Moment hierarchy for the spin-1 Heisenberg model on a six-coordinated trigonal net, J = (1, 0.3, 0.6)

Spins 1 sit on an infinite six-coordinated trigonal net. Its 3D cell has three sites (A1 to A3), and A3(0,0,1) is A3 shifted by (0,0,1) cells. Each cell's nine bonds form three symmetry classes:
class 1, J₁ = 1: A1–A2, A1–A3, A2–A3(0,0,1) (making chains)
class 2, J₂ = 0.3: A1–A1(1,1,0), A2–A2(0,1,0), A3–A3(1,0,0) (making chains)
class 3, J₃ = 0.6: A1–A2(1,0,−1), A1–A3(0,−1,1), A2–A3(−1,−1,0) (making chains)
H = Σ J Sᵢ·Sⱼ counts each bond once, with ħ = 1. Bound the ground-state energy per site, e.

Bounds and proved ranges are rounded outwards (lower ends down, upper ends up), and a tiny safety margin can shift even round values. Gaps and percentages come from the printed numbers.

Let c₁, c₂, c₃ be the means of ⟨S·S⟩ over each class. Then e = c₁ + 0.3 c₂ + 0.6 c₃. Squares give a first bound. Their four-spin terms cancel by S×S = iS, and an unbonded pair is given its extreme S·S.
Let S be A1's spin, and L₁ the sum over A2, A3, L₂ the sum over A1(1,1,0), A1(−1,−1,0) and L₃ the sum over A2(1,0,−1), A3(0,−1,1). For U = −4.47 S − L₁ − 0.27 L₂ − 0.57 L₃ + iS×(L₁ + 0.27 L₂ + 0.57 L₃) and V = 4.47 + S·(L₁ + 0.27 L₂ + 0.57 L₃),
  0 ≤ U†·U + V² = 59.9427 + 23.82 S·L₁ + 7.0227 S·L₂ + 14.3127 S·L₃ + 3L₁² + 1.62 L₁·L₂ + 3.42 L₁·L₃ + 0.2187 L₂² + 0.9234 L₂·L₃ + 0.9747 L₃².
On average S·L₁ = 2c₁, S·L₂ = 2c₂, S·L₃ = 2c₃, L₁² ≤ 6, L₁·L₂ ≤ 4, L₁·L₃ ≤ 4, L₂² ≤ 6, L₂·L₃ ≤ 4 and L₃² ≤ 6, so 47.64 c₁ + 14.0454 c₂ + 28.6254 c₃ ≥ −108.9567.
Multiplying by 0.02096 gives e ≥ −2.28374 + R, with the remainder R = 0.00147 c₁ + 0.00561 c₂ + 0.00002 c₃ (rounded away from zero). Since c₁ ≥ −2, c₂ ≥ −2 and c₃ ≥ −2, R ≥ −0.0142. So e ≥ −2.2980.

Any state bounds e from above. These repeat a unit along the given cell vectors, perhaps with commuting or disjoint gates on top, so that interval arithmetic can evaluate them on the infinite lattice.
optimized unit | repeated by | e ≤
nine unentangled spins | (1,1,1) (1,0,−1) (0,1,−1) | −1.6535
nine spins with 27 commuting gates exp(−iθSᶻSᶻ), one a bond, in local axes | (1,1,1) (1,0,−1) (0,1,−1) | −1.8671
one 9-site cluster | (1,1,1) (1,0,−1) (0,1,−1) | −1.8039
one 9-site cluster joined by three 3-site gates | (1,1,1) (1,0,−1) (0,1,−1) | −1.8566

The matrix ⟨P†Q⟩ over any list of operators is positive semidefinite in every state. A ground state averaged over symmetries keeps its energy, so entries can be equated under translations and 6 point operations, and many vanish or coincide by spin symmetries and time reversal. Optimizing over the remaining entries, or moments, is a semidefinite program, whose dual certificate is verified in interval arithmetic. The list is centred on A1, with 1 included, and reach is the sum of an operator's sites' distances from the centre, in bonds. For example, with A1, A2, A1(1,1,0) as sites 0 to 2, the matrix's real part, summed over components, includes
P \ Q | S₀ | S₁ | S₂ | iS₀×S₁ | iS₀×S₂
S₀ | 2 | c₁ | c₂ | −c₁ | −c₂
S₁ | c₁ | 2 | ⟨S₁·S₂⟩ | c₁ | 0
S₂ | c₂ | ⟨S₁·S₂⟩ | 2 | 0 | c₂
iS₀×S₁ | −c₁ | c₁ | 0 | 4 − c₁ − ⟨(S₀·S₁)²⟩ | 2⟨S₁·S₂⟩ − Re⟨(S₀·S₁)(S₀·S₂)⟩
iS₀×S₂ | −c₂ | 0 | c₂ | 2⟨S₁·S₂⟩ − Re⟨(S₀·S₁)(S₀·S₂)⟩ | 4 − c₂ − ⟨(S₀·S₂)²⟩

rung | operators added (how many) | moments | e ≥ | relative gap to −1.8671 | uncertified c₁, c₂, c₃ | seconds
1 | Sᵢ to reach 1 (7) | 11 | −3.8001 | 104% | −2.00, −2.00, −2.00 | <0.1
2 | Sᵢ to reach 2 (33) | 87 | −3.3085 | 77% | −1.86, −1.00, −1.91 | <0.1
3 | Sᵢ·Sⱼ on bonds to reach 1 (6) | 99 | −3.3085 | 77% | −1.86, −1.00, −1.91 | <0.1
4 | Sᵢ×Sⱼ on bonds to reach 1 (6) | 99 | −2.0946 | 12% | −1.26, −0.57, −1.10 | <0.1
5 | rank-2 SᵢSⱼ on bonds to reach 1 (6) | 99 | −2.0946 | 12% | −1.26, −0.57, −1.10 | <0.1
6 | products of spins two steps apart to reach 2 (123) | 906 | −2.0281 | 8.6% | −1.24, −0.54, −1.04 | 0.4
7 | three-spin products to reach 2 (60) | 1053 | −2.0225 | 8.3% | −1.23, −0.54, −1.04 | 0.8
8 | Sᵢ to reach 3 (117); Sᵢ×Sⱼ on bonds to reach 4 (41); products of spins two steps apart to reach 3 (153) | 4461 | −1.9632 | 5.1% | −1.20, −0.51, −1.02 | 27
Rank 2 is the symmetric traceless part of the tensor product, and pairs two steps apart get all three products. Three-spin products live on connected triples, as Sᵢ(Sⱼ·Sₖ) and Sᵢ·(Sⱼ×Sₖ). The levels of a two-arm star require 2c₁ ≥ −3, but rungs 1, 2 and 3 have −4.00, −3.72 and −3.72. Rung 4 has −2.52.

Starting from rung 7's −2.0225, each group of operators is either dropped or extended by one shell, and the extensions' gains were used to choose rung 8:
operators | e ≥ if dropped | next reach (how many) | moments | e ≥ if extended
Sᵢ | −2.1301 | 3 (117) | 3145 | −1.9784
Sᵢ·Sⱼ on bonds | −2.0275 | 3 (36) | 1620 | −2.0210
Sᵢ×Sⱼ on bonds | −2.0656 | 3 (36) | 2169 | −1.9864
rank-2 SᵢSⱼ on bonds | −2.0225 | 3 (36) | 2700 | −2.0225
products of spins two steps apart | −2.0854 | 3 (153) | 1485 | −2.0207
three-spin products | −2.0281 | not run | – | –
Dropping Sᵢ costs most, 0.1076 or 69% of that rung's gap. Of the extensions that were run, that of Sᵢ gains most, 0.0441 or 28% of that rung's gap. Adding Sᵢ×Sⱼ on bonds gained 1.2139 at first, but only 0.0431 of that is lost by dropping them now.

Rung 8 raises the −2.2980 worked out above to −1.9632, with a separate certificate that isn't printed. So −1.9632 ≤ e ≤ −1.8671, which is 0.2136 to 0.3097 below the unentangled state's −1.6535. Diagonalizing 9 sites with periods (1,1,−1) (1,0,1) (0,1,1) gives an uncertified −1.4387, which the upper bound rules out for the infinite lattice. Minimizing and maximizing a mean under rung 7 and e ≤ −1.8671 bounds it too.
symmetry-averaged mean | rung 8, uncertified | best trial state | proved range
c₁ | −1.201 | −1.130 | −1.421 to −0.897
c₂ | −0.512 | −0.482 | −0.918 to −0.139
c₃ | −1.015 | −0.988 | −1.337 to −0.517
S·S on A1–A2(0,0,−1) (2 steps) | 0.697 | not run | 0.092 to 0.989
S·S on A1–A2(0,−1,0) (2 steps) | 0.699 | not run | 0.348 to 0.924
S·S on A1–A2(1,0,0) (3 steps) | 0.143 | not run | −0.583 to 0.762
S·S on A1–A1(1,0,0) (3 steps) | −0.443 | not run | not run

At other values of J₃, rung 7 and a state with commuting gates, its repeating unit and angles chosen afresh for each row, give these bounds, beside the rung's uncertified means:
J₃ | e ≥ | e ≤ | relative gap | c₁ | c₂ | c₃ | S·S on A1–A2(0,0,−1)
0 | −1.5724 | −1.3877 | 13% | −1.40 | −0.58 | −0.24 | 0.89
0.2 | −1.6666 | −1.4982 | 11% | −1.37 | −0.54 | −0.67 | 0.86
0.4 | −1.8269 | −1.6755 | 9.0% | −1.30 | −0.55 | −0.91 | 0.80
0.8 | −2.2398 | −2.0695 | 8.2% | −1.18 | −0.54 | −1.13 | 0.69
1 | −2.4714 | −2.2799 | 8.4% | −1.13 | −0.53 | −1.19 | 0.65
1.4 | −2.9624 | −2.7174 | 9.0% | −1.04 | −0.51 | −1.26 | 0.59